A particle in a wavy disc with the harmonics 5 and 6

A hard wall follows (ρ cos t, ρ sin t), with ρ = 1 + 0.1 cos 5t − 0.05 cos 6t. Bound the lowest eigenvalue λ of the continuum −∇² inside.

Bounds, including those on the sums u and v, are rounded outwards (lower ones down, upper ones up). Percentages come from the printed bounds.

The area is 1.00625π, so Faber–Krahn gives λ ≥ 5.747. In polar coordinates, these two sums solve −∇²ψ = k²ψ exactly, for k = 2.39 and 2.56:

u = J₀(2.39r) − 0.01 J₃(2.39r) cos 3θ − 0.04 J₄(2.39r) cos 4θ + 8 J₅(2.39r) cos 5θ − 20 J₆(2.39r) cos 6θ
v = J₀(2.56r) + 0.12 J₁(2.56r) cos θ − 0.01 J₃(2.56r) cos 3θ + 0.16 J₄(2.56r) cos 4θ + 4.9 J₅(2.56r) cos 5θ − 10 J₆(2.56r) cos 6θ

Along the part of the wall that symmetry doesn't repeat, with each term rounded to three decimals and left out if that gives zero:

t | r | u on the wall | v on the wall
0° | 1.050 | −0.053 − 0.002 − 0.003 + 0.159 − 0.086 = 0.015 | −0.137 + 0.053 − 0.003 + 0.015 + 0.132 − 0.063 = −0.003
15° | 1.026 | −0.024 − 0.001 − 0.001 + 0.037 = 0.011 | −0.109 + 0.054 − 0.002 + 0.007 + 0.031 = −0.019
30° | 0.963 | 0.054 + 0.001 − 0.093 + 0.053 = 0.015 | −0.031 + 0.053 − 0.006 − 0.078 + 0.039 = −0.023
45° | 0.929 | 0.099 + 0.001 + 0.002 − 0.065 = 0.037 | 0.013 + 0.045 + 0.001 − 0.010 − 0.054 = −0.005
60° | 1.000 | 0.008 + 0.002 + 0.001 + 0.064 − 0.066 = 0.009 | −0.078 + 0.029 + 0.002 − 0.006 + 0.053 − 0.048 = −0.048
75° | 1.097 | −0.107 + 0.002 − 0.002 + 0.186 = 0.079 | −0.188 + 0.013 + 0.002 + 0.009 + 0.153 = −0.011
90° | 1.050 | −0.053 − 0.003 + 0.086 = 0.030 | −0.137 + 0.015 + 0.063 = −0.059
105° | 0.903 | 0.133 − 0.001 − 0.001 − 0.078 = 0.053 | 0.049 − 0.017 − 0.001 + 0.005 − 0.065 = −0.029
120° | 0.900 | 0.138 − 0.002 + 0.001 − 0.039 − 0.036 = 0.062 | 0.053 − 0.032 − 0.002 − 0.004 − 0.033 − 0.027 = −0.045
135° | 1.071 | −0.077 − 0.002 + 0.003 + 0.122 = 0.046 | −0.160 − 0.036 − 0.002 − 0.016 + 0.101 = −0.113
150° | 1.137 | −0.150 + 0.002 + 0.195 + 0.133 = 0.180 | −0.228 − 0.039 − 0.010 + 0.160 + 0.097 = −0.020
165° | 0.974 | 0.040 + 0.001 − 0.001 − 0.029 = 0.011 | −0.045 − 0.058 + 0.002 + 0.006 − 0.024 = −0.119
180° | 0.850 | 0.206 + 0.001 − 0.001 − 0.061 − 0.026 = 0.119 | 0.124 − 0.067 + 0.002 + 0.007 − 0.051 − 0.019 = −0.004

A fine grid with a bound on the second derivative proves u ≥ 0.0061 and v ≤ −0.0025 on the whole wall. As v(0) = 1, a nodal domain of v lies inside, so λ ≤ 2.56² = 6.5536. If u were negative somewhere inside, that nodal domain would have the level 2.39², and so by Faber–Krahn an area of at least 1.012π. The area 1.00625π is too small. So u is positive, and by Barta λ ≥ 2.39² = 5.7121, which falls short of the first bound. Linear programs for the coefficients, which must leave a margin for the gaps in the grid, give:

highest order | lower | upper | gap/upper | time
0 | 4.41 | 8.01 | 45% | 0.2 s
1 | 4.68 | 7.28 | 36% | 0.4 s
2 | 4.72 | 7.24 | 35% | 0.3 s
4 | 4.74 | 7.07 | 33% | 0.5 s
7 | 5.78 | 6.51 | 11% | 0.6 s
11 | 5.97 | 6.32 | 5.5% | 0.9 s
17 | 6.05 | 6.25 | 3.2% | 1.4 s

The best lower bound, 6.05, beats Faber–Krahn by 5.3%.